When does a Dirac level dive? Critical couplings of an exponential charge

In the continuum in three dimensions (ħ = c = 1, unit mass), the radial Dirac equations are G′ + κG/r = (1 + E − V)F and F′ − κF/r = (1 − E + V)G. Here V = −ζf, with f = (1 − (1 + 56r)e^(−112r))/r. For κ = −1, 1 and −2, bound the ζ at which the lowest level reaches the lower continuum, E = −1. Errors are relative to that ζ.

Bounds are rounded outwards (lower ones down, upper ones up). Errors come from the printed numbers.

At E = −1, eliminating F leaves the form ∫[(G′ + κG/r)²/(ζf) + (2 − ζf)G²] dr, which is positive until the level dives. Completing the square with any y(r) gives ζ ≥ inf L, where L = (2 + y′ − 2κy/r)/((1 + y²)f). Setting the form to zero for a trial G, with averages in G², gives ζ ≤ (1 + √(1 + PK))/P, with P = ⟨f⟩ and K = ⟨(G′/G + κ/r)²/f⟩. From a simple start, and with coefficients from convex optimization, each step adds the term that does best and can be rounded and proved in interval arithmetic, with near ties going to the shorter formula. A few of the others, picked by rank, are compared with it, using unrounded and uncertified optima. The tables give L at a few radii, the lower bound's error, and the time to round and prove it. Errors are measured from the middle of a validated node count's interval.

Take κ = −1.
1. With y = 0.9, L = (2 + 1.8/r)/(1.81f) ≥ 1.06, tightest at r ≈ 0.053.
2. Adding ln(1 + 100r) removes 88% of the error. That gain would be 99.8% as large with r/(0.05 + r) and 50% with r/(0.25 + r²). The constant drops out. With y = 0.42 ln(1 + 100r), y′ + 2y/r = 0.84 ln(1 + 100r)/r + 42/(1 + 100r) and L ≥ 1.259, tightest at r ≈ 0.038 and 0.38.
3. Adding r e^(−100r) removes 56% of the error. That gain would be 63% as large with r/√(0.0025 + r²) and 2.4% with r/(0.01 + r). With y = 0.412 ln(1 + 100r) − 17r e^(−100r), y′ + 2y/r = 0.824(ln(1 + 100r)/r + 50/(1 + 100r)) + (1700r − 51)e^(−100r) and L ≥ 1.274, tightest at r ≈ 0.045 and 0.34.
A node count gives 1.28564 < ζ < 1.28565.
step | L(0.01) | L(0.034) | L(0.089) | L(0.24) | L(0.8) | error | time
1 | 2.05 | 1.10 | 1.09 | 1.26 | 1.88 | 18% | 10 ms
2 | 1.525 | 1.261 | 1.288 | 1.269 | 1.295 | 2.1% | 40 ms
3 | 1.304 | 1.279 | 1.289 | 1.279 | 1.316 | 0.91% | 0.1 s
G = r e^(−13r) has P = 3995992/328509 ≈ 12.1640 and K = ⟨13²/f⟩ ≈ 19.5778, so ζ ≤ 1.354 (5.3%). G = r^(3/2) e^(−11r^(1/3)) has P ≈ 9.76091 and K = ⟨(0.5/r − 11/(3r^(2/3)))²/f⟩ ≈ 13.6851, so ζ ≤ 1.2910 (0.42%).

Take κ = 1.
1. With y = −0.9, L = (2 + 1.8/r)/(1.81f) ≥ 1.06, tightest at r ≈ 0.053.
2. Adding 1/√r removes 83% of the error. That gain would be 93% as large with 1/(0.01 + r). With y = 0.2 − 0.287/√r, y′ − 2y/r = −0.4/r + 0.7175/r^(3/2) and L ≥ 1.339, tightest at r ≈ 0.034 and 0.21.
3. Adding r/(0.0004 + r²) removes 53% of the error. That gain would be 98% as large with e^(−20r). With y = 0.57 − 0.52/√r + 0.0376r/(0.0004 + r²), y′ − 2y/r = −1.14/r + 1.3/r^(3/2) − 94(1 + 7500r²)/(1 + 2500r²)² and L ≥ 1.37, tightest at r ≈ 0.047 and 0.28.
A node count gives 1.3975 < ζ < 1.3976.
step | L(0.009) | L(0.029) | L(0.069) | L(0.18) | L(0.6) | error | time
1 | 2.23 | 1.14 | 1.07 | 1.19 | 1.66 | 24% | 10 ms
2 | 1.772 | 1.345 | 1.377 | 1.346 | 1.678 | 4.2% | 70 ms
3 | 1.380 | 1.396 | 1.384 | 1.390 | 1.548 | 2.0% | 0.1 s
G = r² e^(−20r) has P = 24467240/2476099 ≈ 9.88137 and K = ⟨(3/r − 20)²/f⟩ ≈ 20.9086, so ζ ≤ 1.56 (12%). G = r^(5/2) e^(−15r^(1/3)) has P ≈ 6.50654 and K = ⟨(3.5/r − 5/r^(2/3))²/f⟩ ≈ 10.1532, so ζ ≤ 1.413 (1.1%).

Take κ = −2.
1. With y = 1, L = (2 + 4/r)/(2f) ≥ 2.07, tightest at r ≈ 0.061.
2. Adding ln(1 + 100r) removes 80% of the error. That gain would be 98% as large with 1/(0.1 + r). With y = 0.2 + 0.34 ln(1 + 100r), y′ + 4y/r = 0.8/r + 1.36 ln(1 + 100r)/r + 34/(1 + 100r) and L ≥ 2.218, tightest at r ≈ 0.048.
3. Adding r/(0.0001 + r²) removes 74% of the error. That gain would be 83% as large with r e^(−100r). With y = 0.46 + 0.255 ln(1 + 100r) − 0.00759r/(0.0001 + r²), y′ + 4y/r = 1.84/r + 1.02(ln(1 + 100r)/r + 25/(1 + 100r)) − 379.5(1 + 6000r²)/(1 + 10000r²)² and L ≥ 2.2461, tightest at r ≈ 0.010, 0.052 and 0.22.
A node count gives 2.25615 < ζ < 2.25616.
step | L(0.02) | L(0.044) | L(0.095) | L(0.22) | L(0.6) | error | time
1 | 2.61 | 2.10 | 2.10 | 2.22 | 2.60 | 8.3% | 10 ms
2 | 2.489 | 2.220 | 2.249 | 2.240 | 2.231 | 1.7% | 50 ms
3 | 2.3196 | 2.2486 | 2.2538 | 2.2466 | 2.3003 | 0.45% | 0.1 s
G = r² e^(−25r) has P ≈ 12.2297 and K = ⟨25²/f⟩ ≈ 62.6812, so ζ ≤ 2.348 (4.1%). G = r^(5/2) e^(−17r^(1/3)) has P ≈ 9.28211 and K = ⟨(0.5/r − 17/(3r^(2/3)))²/f⟩ ≈ 43.0639, so ζ ≤ 2.2644 (0.37%).

The local and trial bounds alone prove that κ = −1 dives before κ = 1, and prove that κ = 1 dives before κ = −2. With ζ = Z/137, they put the critical charge for κ = −1 between 174.5 and 176.9.